A lower bound from overlapping impurity models for a C₁₄H₁₄ hydrocarbon with one hexagon in the Hubbard model

The molecule is C₁₄H₁₄, with the SMILES C=Cc1cc(C=C)c(C=C)c(C=C)c1. Its 14 carbons, numbered in that order, have one π orbital each, and the 14 bonds are 1–2–…–7, 8–9–10, 11–12–13, 3–14, 5–8, 8–11 and 11–14. The Hamiltonian is H = −t Σ hᵢⱼ + U Σ nᵢ↑nᵢ↓, where hᵢⱼ = Σσ (c†ᵢσ cⱼσ + h.c.) hops along a bond. Here t = 1 and U = 2, so energies are in units of t.

We bound E₀, the lowest energy of this finite lattice model with 14 π electrons, by writing H as small impurity models plus free electrons.

Bounds are rounded outwards (lower ones down, upper ones up). Gaps and their percentages come from the printed numbers.

The Hückel levels are ±2.368, ±1.720, ±1.618, ±1.223, ±0.843, ±0.618 and ±0.476, so 14 free electrons close a shell below a gap of 0.952. The best determinant found, which breaks spin symmetry with |n↑ − n↓| up to 0.42, gives −10.762 and a matrix-product state of bond dimension 320 gives E₀ ≤ −11.883. The difference, 1.121, serves as the correlation energy.

Let P be the spin-summed density matrix of free electrons at a temperature τ. For τ = 0.5, the best of seven tried for single atoms, the chemical potential is 0.00 and the occupations, each rounded from its full value, are 1.98, 1.94, 1.92, 1.84, 1.69, 1.55, 1.44, 0.56, 0.45, 0.31, 0.16, 0.08, 0.06 and 0.02. In P, atom i is tied to just one other orbital, its bath fᵢ ∝ Σ Pᵢⱼcⱼ over j ≠ i. Since 2n↑n↓ = (n − 1)² + (n − 1), we take from H, for each atom, the two-orbital piece (nᵢ − 1)² − vΣσ(c†ᵢσfᵢσ + h.c.), with fᵢ normalized. What remains has no interaction, and the lowest energies of all the parts add up to a lower bound, although the fᵢ overlap. A piece's lowest energy is 0.5 − √(0.25 + 4v²). Below, fᵢ is row i of 100P, rounded and without its smallest entries, for the first of the equivalent atoms; v is tuned; and the slack is the piece's mean in the symmetry-averaged trial state less its bound.

atoms | fᵢ ∝ | v | energy ≥ | slack
1 | 67c₂ − 10c₄ − 10c₁₄ + 3c₈ | 0.36 | −0.3766 | 0.032
2 | 67c₁ + 47c₃ − 6c₅ − 6c₁₁ | 0.57 | −0.7449 | 0.046
3 | 51c₄ + 51c₁₄ + 47c₂ − 12c₈ − 6c₆ − 6c₁₂ + 3c₁₀ | 0.57 | −0.7449 | 0.074
4, 14 | 53c₅ + 51c₃ − 13c₁₁ − 11c₇ − 10c₁ − 6c₉ + 4c₁₃ | 0.4 | −0.4434 | 0.071
5, 11 | 53c₄ + 48c₆ + 46c₈ − 13c₁₄ − 9c₁₀ − 6c₂ − 4c₁₂ | 0.54 | −0.6902 | 0.075
6, 12 | 67c₇ + 48c₅ − 6c₃ − 6c₉ − 4c₁₁ | 0.56 | −0.7266 | 0.047
7, 13 | 67c₆ − 11c₄ − 9c₈ + 4c₁₄ | 0.35 | −0.3603 | 0.035
8 | 49c₉ + 46c₅ + 46c₁₁ − 12c₃ − 9c₇ − 9c₁₃ + 3c₁ | 0.45 | −0.5296 | 0.092
9 | 67c₁₀ + 49c₈ − 6c₄ − 6c₆ − 6c₁₂ − 6c₁₄ | 0.62 | −0.8371 | 0.049
10 | 67c₉ − 9c₅ − 9c₁₁ + 3c₃ | 0.32 | −0.3122 | 0.050

The 14 pieces add up to at least −7.9863. H's one-body matrix less theirs has eigenvalues e = ±1.199, ±0.532, ±0.482, ±0.176, ±0.076, ±0.002 and ±0.0003, and the remainder is Σ e(n − 1) over those orbitals. With 14 electrons Σ e(n − 1) is at least −4.935, so E₀ ≥ −4.935 − 7.9863 = −12.9213. The 14 pieces' slacks add up to 0.799, which is 77% of the 1.0383 between this and the upper bound. The pieces take so much hopping that the gap at the Fermi level shrinks from 0.952 to almost nothing in the remainder.

With P unrounded, τ sets how far the baths reach. A piece can also be a bond with its baths (orthogonalized to it and each other), any one-body terms and tuned shares of U. Each bound is found and verified in about 0.1 s for atoms and 0.7 s for bonds, and gaps are shares of the correlation energy.

τ | neighbours' share of Σ Pᵢⱼ², i ≠ j | E₀ ≥ from 14 atoms | gap | E₀ ≥ from 14 bonds | gap
0.1 | 87% | −13.329 | 129% | −12.233 | 31%
0.2 | 90% | −13.160 | 114% | −12.236 | 31%
0.3 | 93% | −12.991 | 99% | −12.245 | 32%
0.5 | 96% | −12.903 | 91% | −12.219 | 30%
0.7 | 98% | −12.979 | 98% | −12.201 | 28%
1 | 99% | −13.145 | 113% | −12.211 | 29%
2 | 99.9% | −13.444 | 139% | −12.346 | 41%

At τ = 0.7, the 18 connected triples with their baths (up to six orbitals, 36 s) give E₀ ≥ −12.038, a gap of 14%. Without baths, the bounds and gaps are −17.733 (522%) for atoms, −15.290 (304%) for bonds, −13.438 (139%) for triples and −12.781 (80%) for connected sets of four. At best, −12.038 ≤ E₀ ≤ −11.883. At other U, the best of those temperatures give:

U | best determinant | E₀ ≤ | τ | E₀ ≥ from atoms | gap | τ | E₀ ≥ from bonds | gap
0.5 | −15.982 | −16.055 | 0.2 | −16.174 | 163% | 0.1 | −16.080 | 34%
1 | −14.232 | −14.523 | 0.3 | −14.914 | 134% | 0.1 | −14.616 | 32%
4 | −6.481 | −8.139 | 1 | −9.926 | 108% | 1 | −8.665 | 32%
8 | −3.431 | −4.619 | 2 | −6.340 | 145% | 2 | −5.086 | 39%